Consistent marginals for the spin-(2, 1) XXZ chain with a field along z

Each cell n ∈ ℤ has spins aₙ and bₙ of lengths 2 and 1 (ħ = 1), and

H = Σₙ [aˣₙbˣₙ + aʸₙbʸₙ + bˣₙaˣₙ₊₁ + bʸₙaʸₙ₊₁ + 0.5 (aᶻₙbᶻₙ + bᶻₙaᶻₙ₊₁) − aᶻₙ − bᶻₙ].

Bound the ground-state energy per cell, e, by requiring a cluster's density matrix to look translation invariant.

Gaps and percentages come from the printed, rounded numbers, unless stated otherwise.

On the consecutive sites a₁, b₁, a₂, b₂ (written a₁…b₂), sharing each term equally among its copies gives

K = (1/2) (aˣ₁bˣ₁ + aʸ₁bʸ₁ + aˣ₂bˣ₂ + aʸ₂bʸ₂ + bᶻ₁aᶻ₂) + bˣ₁aˣ₂ + bʸ₁aʸ₂ + (1/4) (aᶻ₁bᶻ₁ + aᶻ₂bᶻ₂) − (1/2) (aᶻ₁ + aᶻ₂ + bᶻ₁ + bᶻ₂),

whose translates add up to H. The lowest sectors of K begin at −5.183 for total Sᶻ = 1 (34 states), −5.4375 for 2 (27) and −5.352 for 3 (18). So e ≥ −5.438 (bounds are verified and rounded outwards). Averaged over translations, the true state has the same reduced density matrix (marginal) on a₁b₁ and a₂b₂, and minimizing ⟨K⟩ under that condition raises the bound to −5.179. To see what matters, each row below requires one more operator to have the same mean on all its copies in the cluster. Each was picked for its gain and simplicity, from up to 13 tried at that step.

operator | copies' means in the previous optimal density matrix | e ≥ | part of the full gain so far | lost if only this row is dropped (from unrounded values)
aᶻₙ | 1.50, 0.49 | −5.248 | 73% | 6%
bᶻₙ | −0.14, 0.19 | −5.205 | 90% | 19%
aˣₙbˣₙ + aʸₙbʸₙ | −1.89, −1.98 | −5.190 | 96% | 6%
(aᶻₙ)² | 1.72, 1.86 | −5.180 | 99.6% | 4%

The multipliers of these conditions add terms that cancel between translates. Rounded, they give the certificate

K′ = 0.8 (aˣ₁bˣ₁ + aʸ₁bʸ₁) + 0.2 (aˣ₂bˣ₂ + aʸ₂bʸ₂) + bˣ₁aˣ₂ + bʸ₁aʸ₂ + 0.25 aᶻ₁bᶻ₁ + 0.25 aᶻ₂bᶻ₂ + 0.5 bᶻ₁aᶻ₂ − 0.05 aᶻ₁ − 0.95 aᶻ₂ − 0.75 bᶻ₁ − 0.25 bᶻ₂ − 0.15 (aᶻ₁)² + 0.15 (aᶻ₂)².

The lowest sectors of K′ begin at −5.106 for total Sᶻ = 0, −5.173 for 1 and −5.1801 for 2. So e ≥ −5.181. The last row's −5.180 uses the multipliers before rounding, and the full −5.179 uses all the conditions, in separate certificates.

Matrix-product states of bond dimension χ give e ≤ −4.950 (χ = 2), −5.001 (χ = 4), −5.011 (χ = 8) and −5.012 (χ = 16 to 32). The best product state found has −4.474, so the correlation energy is about 0.538. The table's three lower bounds impose no condition, equal means for the terms of H, and equal marginals. The gap from the third to −5.012 is given relative to the correlation energy.

best cluster tried of each length | states | no condition | terms of H | marginals | gap | time
a₁b₁a₂ | 75 | −5.260 | −5.260 | −5.260 | 46% | 0.1 s
a₁…b₂ | 225 | −5.438 | −5.189 | −5.179 | 31% | 0.2 s
a₁…a₃ | 1125 | −5.188 | −5.101 | −5.093 | 15% | 3 s

Hence −5.093 ≤ e ≤ −5.012. The lower bound comes from the marginals on a₁…a₃, by a separate certificate that is not printed. On a₁…a₃, operators outside H close 9% of the gap left at −5.101.

uncertified mean | optimum on 4 spins | on 5 | trial state
aˣₙbˣₙ + aʸₙbʸₙ | −1.896 | −1.938 | −1.898
bˣₙaˣₙ₊₁ + bʸₙaʸₙ₊₁ | −1.896 | −1.938 | −1.898
aᶻₙbᶻₙ | −0.386 | −0.330 | −0.338
bᶻₙaᶻₙ₊₁ | −0.386 | −0.330 | −0.338
aᶻₙ | 1.086 | 0.947 | 0.947
bᶻₙ | −0.086 | −0.061 | −0.069
(aᶻₙ)² | 1.833 | 1.607 | 1.660

The optimum has entropy under 0.01 bits on a₁…b₂ but 1.85 on a₁b₁, a drop that no translation-invariant state can have. On a₁…a₃ the drop is 1.1 bits.

With coefficient g on O = aᶻₙ + bᶻₙ, equal marginals within a₁…a₃ and freshly optimized trial states with χ ≤ 16 give:

g | e ≥ | e ≤ | product state | gap | ⟨O⟩ at the optimum | in the trial state
−0.25 | −4.643 | −4.568 | −4.031 | 14% | 0.292 | 0.256
−0.5 | −4.738 | −4.663 | −4.123 | 14% | 0.515 | 0.495
−1 | −5.093 | −5.012 | −4.474 | 15% | 0.886 | 0.878
−1.5 | −5.611 | −5.519 | −5.016 | 18% | 1.163 | 1.143
−2 | −6.248 | −6.154 | −5.722 | 22% | 1.377 | 1.399